Density-matrix bounds for the 1-borylallyl radical (H₂BCHCHCH₂) as the C1–C2 bond stretches, (5e, 5o)

The model geometry is planar Cs, with these bond lengths in Å: C1–C2 1.36; C2–C3 1.40; B–C3 1.52; C1–H1 1.08; C1–H2 1.08; C2–H3 1.08; C3–H4 1.09; B–H5 1.17; B–H6 1.17. Angles: C3–C2–C1 124°, B–C3–C2 124°, H3–C2–C1 118°, H1–C1–C2 122°, H2–C1–C2 121°, H4–C3–C2 115°, H5–B–C3 120°, H6–B–C3 120°. Dihedrals: B–C3–C2–C1 180°, C3–C2–C1–H1 180°, H5–B–C3–C2 180°. From there C1–C2 is set to r = 1.2, 1.36, 1.6, 2, 2.3, 2.7 and 3.4 Å, the pieces moving rigidly. At each point H is the Coulomb Hamiltonian of 5 electrons in the 5 natural orbitals of a ²A″ CASSCF/6-31G solution, with 12 inner orbitals (12 a′) kept full. This finite model is defined by its integrals in double precision, and its lower bounds say nothing about the continuum.

Orbitals at 1.36 Å (Cs labels; main atomic weights):
1 (a′): σ(C1–C2); C1 2p 38%, C2 2p 37%
2 (a″): π(C–C); C2 2p 48%, C1 2p 33%
3 (a″): π(B–C3); C3 2p 53%, C1 2p 32%
4 (a″): π*(C–C); C2 2p 51%, C1 2p 35%
5 (a′): σ*(C1–C2); C2 2p 27%, C1 2p 27%, C1 2s 22%

E(r) is H's lowest doublet eigenvalue, in millihartree (mEh) from −141.657 hartree. The correlation energy will mean its depth below Φ, the high-spin determinant of these orbitals with most weight in that state. How do the lower bounds hold up along this path, and what do they prove about its shape?

Energy bounds are rounded outwards (lower ones down, upper ones up). The gaps and percentages that follow come from the printed numbers.

⟨H⟩ is linear in the one- and two-electron density matrices (the moments), so its minimum under conditions that every state obeys is a lower bound, here certified in interval arithmetic. The minimizing moments are called the optimum. With annihilators a, occupations n = a†a and their total N, ⟨B†B⟩ ≥ 0 for any linear combination B of monomials aa (D), a†a† (Q) or a†a (G). For aaa (T1) or a†aa (T2), the three-electron terms cancel in ⟨B†B + BB†⟩ ≥ 0. With S_z = S = 1/2, the sum rules are ⟨X(N↑ − 3)⟩ = ⟨X(N↓ − 2)⟩ = ⟨XS₊⟩ = 0 for X = 1 or a†a.

Full CI gives the trial state Ψ (²A″), which is numerically exact, so the gaps below are the lower bounds' own slack.
r | natural occupations | weight of Φ | correlation energy | E ≤
1.2 Å | 1.99 1.95 1.00 0.06 0.01 | 0.96 | 47.8 | −18.003
1.36 Å | 1.98 1.91 1.00 0.09 0.02 | 0.93 | 63.1 | −63.163
1.6 Å | 1.97 1.88 1.00 0.12 0.03 | 0.90 | 73.8 | −43.344
2 Å | 1.91 1.88 1.00 0.12 0.09 | 0.89 | 76.1 | 28.940
2.3 Å | 1.88 1.80 1.00 0.20 0.12 | 0.82 | 94.8 | 73.022
2.7 Å | 1.87 1.55 1.00 0.45 0.13 | 0.67 | 135 | 107.016
3.4 Å | 1.86 1.20 1.00 0.80 0.14 | 0.45 | 215 | 122.840
At 3.4 Å, Φ is a poor reference. It may lie well above the Hartree–Fock determinant, which would make the relative gaps there look smaller.

Lower bounds, with each gap as a share of the correlation energy:
r | DQ | DQG | DQG+T1 | DQG+T1+T2
1.2 Å | −91.6 (154%) | −19.277 (2.7%) | −18.230 (0.47%) | −18.012 (0.019%)
1.36 Å | −160.5 (154%) | −65.26 (3.3%) | −63.537 (0.59%) | −63.216 (0.084%)
1.6 Å | −180.9 (186%) | −46.78 (4.7%) | −43.876 (0.72%) | −43.470 (0.17%)
2 Å | −206 (309%) | 24.45 (5.9%) | 28.325 (0.81%) | 28.798 (0.19%)
2.3 Å | −253 (344%) | 68.51 (4.8%) | 72.350 (0.71%) | 72.852 (0.18%)
2.7 Å | −320 (316%) | 102.88 (3.1%) | 106.458 (0.41%) | 106.903 (0.084%)
3.4 Å | −401 (244%) | 119.66 (1.5%) | 122.725 (0.053%) | 122.822 (0.0084%)
mean seconds | 0.1 | 0.2 | 0.3 | 1.3

Next is the DQG optimum, uncertified. An eigenvalue is the least value of a condition's mean square over B with coefficients of norm 1 (– if above −10⁻⁵).
r | DQG gap | largest difference from Ψ's occupations | T1 eigenvalue | T2 eigenvalue | gap closed by T1
1.2 Å | 1.274 | 0.0031 | −0.00091 | −0.0014 | 82%
1.36 Å | 2.097 | 0.0052 | −0.0021 | −0.0034 | 82%
1.6 Å | 3.436 | 0.0078 | −0.0051 | −0.0080 | 85%
2 Å | 4.49 | 0.0079 | −0.010 | −0.016 | 86%
2.3 Å | 4.512 | 0.0099 | −0.017 | −0.026 | 85%
2.7 Å | 4.136 | 0.011 | −0.024 | −0.036 | 87%
3.4 Å | 3.18 | 0.011 | −0.027 | −0.038 | 96%

At 1.36 Å, Ψ has the leading weights |22100⟩ 0.928, |21110⟩ 0.040, |20120⟩ 0.018 (digits are occupations of that point's natural orbitals, in order). The DQG optimum violates T1, for example on orbitals 1 [σ(C1–C2)], 2 [π(C–C)] and 5 [σ*(C1–C2)]. Take B₁ = a₅↑a₂↓a₁↓ and B₂ = a₅↓a₂↑a₁↓ (braces are anticommutators).
rounded mean of | Ψ | DQG
{B₁†, B₁} = n₁↓n₂↓n₅↑ + (1−n₁↓)(1−n₂↓)(1−n₅↑) = 1 − n₁↓ − n₂↓ − n₅↑ + n₁↓n₂↓ + n₁↓n₅↑ + n₂↓n₅↑ | 0.0020 | 0.0011
{B₂†, B₂} = n₁↓n₂↑n₅↓ + (1−n₁↓)(1−n₂↑)(1−n₅↓) | 0.0008 | 0.0001
{B₁†, B₂} = [n₁↓ + (1−n₁↓)]a†₂↓a†₅↑a₅↓a₂↑ = a†₂↓a†₅↑a₅↓a₂↑ | 0.0011 | 0.0016
In the last column the cross term's size exceeds the Cauchy–Schwarz limit √(0.0011×0.0001) = 0.0003. For B = B₁ − B₂, ⟨B†B + BB†⟩ = 0.0011 + 0.0001 − 2×0.0016 = −0.0020, against 0.0006 in Ψ. Alone, this 2×2 block gives E ≥ −65.22, closing 1.9% of the gap.

That optimum also violates T2, for example on orbitals 1 [σ(C1–C2)], 4 [π*(C–C)] and 5 [σ*(C1–C2)]. Take B₁ = a†₄↑a₅↓a₁↑ and B₂ = a†₄↓a₅↓a₁↓.
rounded mean of | Ψ | DQG
{B₁†, B₁} = n₁↑(1−n₄↑)n₅↓ + (1−n₁↑)n₄↑(1−n₅↓) = n₄↑ − n₁↑n₄↑ + n₁↑n₅↓ − n₄↑n₅↓ | 0.0022 | 0.0011
{B₂†, B₂} = n₁↓(1−n₄↓)n₅↓ + (1−n₁↓)n₄↓(1−n₅↓) | 0.0011 | 0.0004
{B₁†, B₂} = −[n₅↓ + (1−n₅↓)]a†₁↑a†₄↓a₄↑a₁↓ = −a†₁↑a†₄↓a₄↑a₁↓ | −0.0012 | −0.0018
In the last column the cross term's size exceeds the Cauchy–Schwarz limit √(0.0011×0.0004) = 0.0007. For B = B₁ + B₂, ⟨B†B + BB†⟩ = 0.0011 + 0.0004 − 2×0.0018 = −0.0021, against 0.0009 in Ψ. Alone, this 2×2 block gives E ≥ −65.23, closing 1.4% of the gap.

At 2.3 Å, where the DQG gap is largest in mEh, Ψ has the leading weights |22100⟩ 0.825, |20120⟩ 0.071, |02102⟩ 0.047. The DQG optimum violates T1, for example on orbitals 1 [π(C2–C3)], 2 [σ(C1–C2)], 4 [σ*(C1–C2)] and 5 [π*(C2–C3)]. Take B₁ = a₄↑a₁↓a₁↑ and B₂ = a₅↑a₂↓a₁↑.
rounded mean of | Ψ | DQG
{B₁†, B₁} = n₁↑n₁↓n₄↑ + (1−n₁↑)(1−n₁↓)(1−n₄↑) = 1 − n₁↑ − n₁↓ − n₄↑ + n₁↑n₁↓ + n₁↑n₄↑ + n₁↓n₄↑ | 0.1482 | 0.1407
{B₂†, B₂} = n₁↑n₂↓n₅↑ + (1−n₁↑)(1−n₂↓)(1−n₅↑) | 0.0081 | 0.0026
{B₁†, B₂} = [n₁↑ + (1−n₁↑)]a†₁↓a†₄↑a₅↑a₂↓ = a†₁↓a†₄↑a₅↑a₂↓ | −0.0309 | −0.0319
In the last column the cross term's size exceeds the Cauchy–Schwarz limit √(0.1407×0.0026) = 0.0191. For B = B₁ + 3B₂, ⟨B†B + BB†⟩ = 0.1407 + 9×0.0026 − 6×0.0319 = −0.0273, against 0.0357 in Ψ. Alone, this 2×2 block gives E ≥ 68.64, closing 2.9% of the gap.

That optimum also violates T2, for example on orbitals 1 [π(C2–C3)], 2 [σ(C1–C2)], 4 [σ*(C1–C2)] and 5 [π*(C2–C3)]. Take B₁ = a†₅↓a₄↑a₁↓ and B₂ = a†₅↓a₅↑a₂↓.
rounded mean of | Ψ | DQG
{B₁†, B₁} = n₁↓n₄↑(1−n₅↓) + (1−n₁↓)(1−n₄↑)n₅↓ = n₅↓ + n₁↓n₄↑ − n₁↓n₅↓ − n₄↑n₅↓ | 0.148 | 0.141
{B₂†, B₂} = n₂↓n₅↑(1−n₅↓) + (1−n₂↓)(1−n₅↑)n₅↓ | 0.009 | 0.002
{B₁†, B₂} = [(1−n₅↓) + n₅↓]a†₁↓a†₄↑a₅↑a₂↓ = a†₁↓a†₄↑a₅↑a₂↓ | −0.031 | −0.032
In the last column the cross term's size exceeds the Cauchy–Schwarz limit √(0.141×0.002) = 0.017. For B = B₁ + 3B₂, ⟨B†B + BB†⟩ = 0.141 + 9×0.002 − 6×0.032 = −0.033, against 0.043 in Ψ. Alone, this 2×2 block gives E ≥ 68.55, closing 0.9% of the gap.

At 3.4 Å, Ψ has the leading weights |22100⟩ 0.449, |20120⟩ 0.262, |21110⟩ 0.205. The DQG optimum violates T2, for example on orbitals 4 [σ*(C1–C2)] and 5 [π*(C2–C3)]. For B = a†₅↑a₅↓a₄↓, {B†, B} = n₄↓(1−n₅↑)n₅↓ + (1−n₄↓)n₅↑(1−n₅↓) = n₅↑ − n₄↓n₅↑ + n₄↓n₅↓ − n₅↑n₅↓ has the mean 0.005 in Ψ, but −0.008 in that optimum. Alone, this inequality gains next to nothing.

One point's lower bound and another's upper bound enclose E(3.4 Å) − E(1.36 Å), which the trial energies put at 186.003.
conditions | at least | at most | width over that
DQG | 119.66 − (−63.163) = 182.823 | 122.840 − (−65.26) = 188.1 | 2.8%
DQG+T1 | 122.725 − (−63.163) = 185.888 | 122.840 − (−63.537) = 186.377 | 0.26%
DQG+T1+T2 | 122.822 − (−63.163) = 185.985 | 122.840 − (−63.216) = 186.056 | 0.038%
DQG proves that 1.36 Å is the lowest of these points in this orbital space, whereas DQ cannot rule out 1.2 Å, 1.6 Å, 2 Å, 2.3 Å, 2.7 Å or 3.4 Å.